Is Seidl's plan optimal for two particles with a Gaussian repulsion?

On a continuous line, the unit cells from x = 0 to 6 have constant densities ρ = A 0.2, B 0.6, C 0.4, D 0.5, E 0.2, F 0.1. Pairs at distance d repel with w = exp(−d²/12.25). V is the least mean repulsion of any plan, a joint distribution of the 2 positions with density ρ.

Bounds on V are rounded outwards (lower ones down, upper ones up), and percentages come from the printed numbers. Numbers after “at least” are rounded down, and those after “within” up, as is the constant κ.

With ∫xρ = 5.2 and ∫x²ρ ≈ 17.27, the mean d² of a pair is at most 2(17.27 − 27.04/2) = 7.50, which would need a fixed centre of mass. As w is falling and convex in d², V ≥ 0.542.

The running totals of ρ are 0.2, 0.8, 1.2, 1.7, 1.9, 2. Seidl's plan puts particles where they reach t and t + 1, for t uniform in (0, 1), moving linearly through
t | positions | repulsion, at the unrounded positions
0 | 0, 2.5 | 0.600
0.2 | 1, 3 | 0.721
0.7 | 1.83, 4 | 0.682
0.8 | 2, 4.5 | 0.600
0.9 | 2.25, 5 | 0.539
1 | 2.5, 6 | 0.368
Integrating over t gives V ≤ 0.649323. The plan would be optimal if w were convex in d, but w is concave below d ≈ 2.47. The tangent at d = 3.93 stays under w down to 0, and using it on that stretch makes w convex and gives V ≥ 0.579847. The two differ because neighbours come within 2.00.

A plan on cell centres becomes a continuous one, with the same distances, when all particles slide together across their cells. This one gives V ≤ 0.636:
probability | cells | d | repulsion, rounded
0.2 | AD | 3 | 0.480
0.3 | BD | 2 | 0.721
0.2 | BE | 3 | 0.480
0.1 | BF | 4 | 0.271
0.2 | CC | 0 | 1.000

For a lower bound, take any plan and round each coordinate up or down at random, independently and without bias, to a mesh of spacing h. That adds a variance of h²/6 on average, so if w″ ≤ κ the repulsion rises by at most κh²/6 for each pair. Here w″ peaks at d² = 18.375, and κ = 0.0729 suffices. Whatever the plan, each cell's weight goes equally to its ends, giving node occupations m. So for any potential u on the nodes, the rounded plan costs at least the mesh bound, Σmu + min(repulsion − Σu), minimized over all their configurations. For h = 1, with an optimal u rounded:
x = 0, 1, 2, 3, 4, 5, 6: m = 0.1, 0.4, 0.5, 0.45, 0.35, 0.15, 0.05; u = 0.13, 0.364, 0.572, 0.651, 0.418, 0.209, 0
Rounded down, Σmu is 0.9152 and the minimum is −0.3024, with particles at 1 and 4.

Finer meshes, with upper bounds from sliding plans across cells of side h (the best of which stands for V in gap/V), give
h | nodes | mesh bound | κh²/6, rounded up | V ≥ | V ≤ | gap/V | time
1 | 7 | 0.612 | 0.013 | 0.599 | 0.636 | 5.9% | 0.01 s
1/2 | 13 | 0.6226 | 0.0031 | 0.6195 | 0.6291 | 1.5% | <0.01 s
1/4 | 25 | 0.62517 | 0.00076 | 0.62441 | 0.62678 | 0.38% | 0.01 s
1/8 | 49 | 0.62581 | 0.00019 | 0.62562 | 0.62621 | 0.094% | 0.02 s
1/16 | 97 | 0.625973 | 0.000048 | 0.625925 | 0.626071 | 0.023% | 0.04 s
1/32 | 193 | 0.626011 | 0.000012 | 0.625999 | 0.626037 | 0.0061% | 0.08 s

In the finest mesh plan, particles come as close as 0.031, and the centre of mass has variance 0.24, against 0.52 in Seidl's. A particle's mean distance to its nearest neighbour, by its cell, is (uncertified)
cell | A | B | C | D | E | F
Seidl's plan | 2.25 | 2.12 | 2.56 | 2.08 | 2.48 | 3.13
mesh plan | 2.95 | 2.68 | 0.50 | 2.44 | 3.04 | 3.73

The best of these bounds are 0.625999 ≤ V ≤ 0.626037, so Seidl's plan is too high by at least 3.7%. Changing the range in w = exp(−d²/s), and taking the better of the mesh h = 1/16 and the bounds from Seidl's plan:
s | V ≥ | V ≤ | Seidl's plan | which is
1 | 0.008739 | 0.008740 | 0.008740 | optimal, as the tangent at d = 1.13 leaves w unchanged at all its distances
4 | 0.278575 | 0.278668 | 0.278668 | within 0.034%, but not proved optimal
30.25 | 0.80777 | 0.80787 | 0.83776 | too high by at least 3.6%
110.25 | 0.9373 | 0.9375 | 0.9523 | too high by at least 1.5%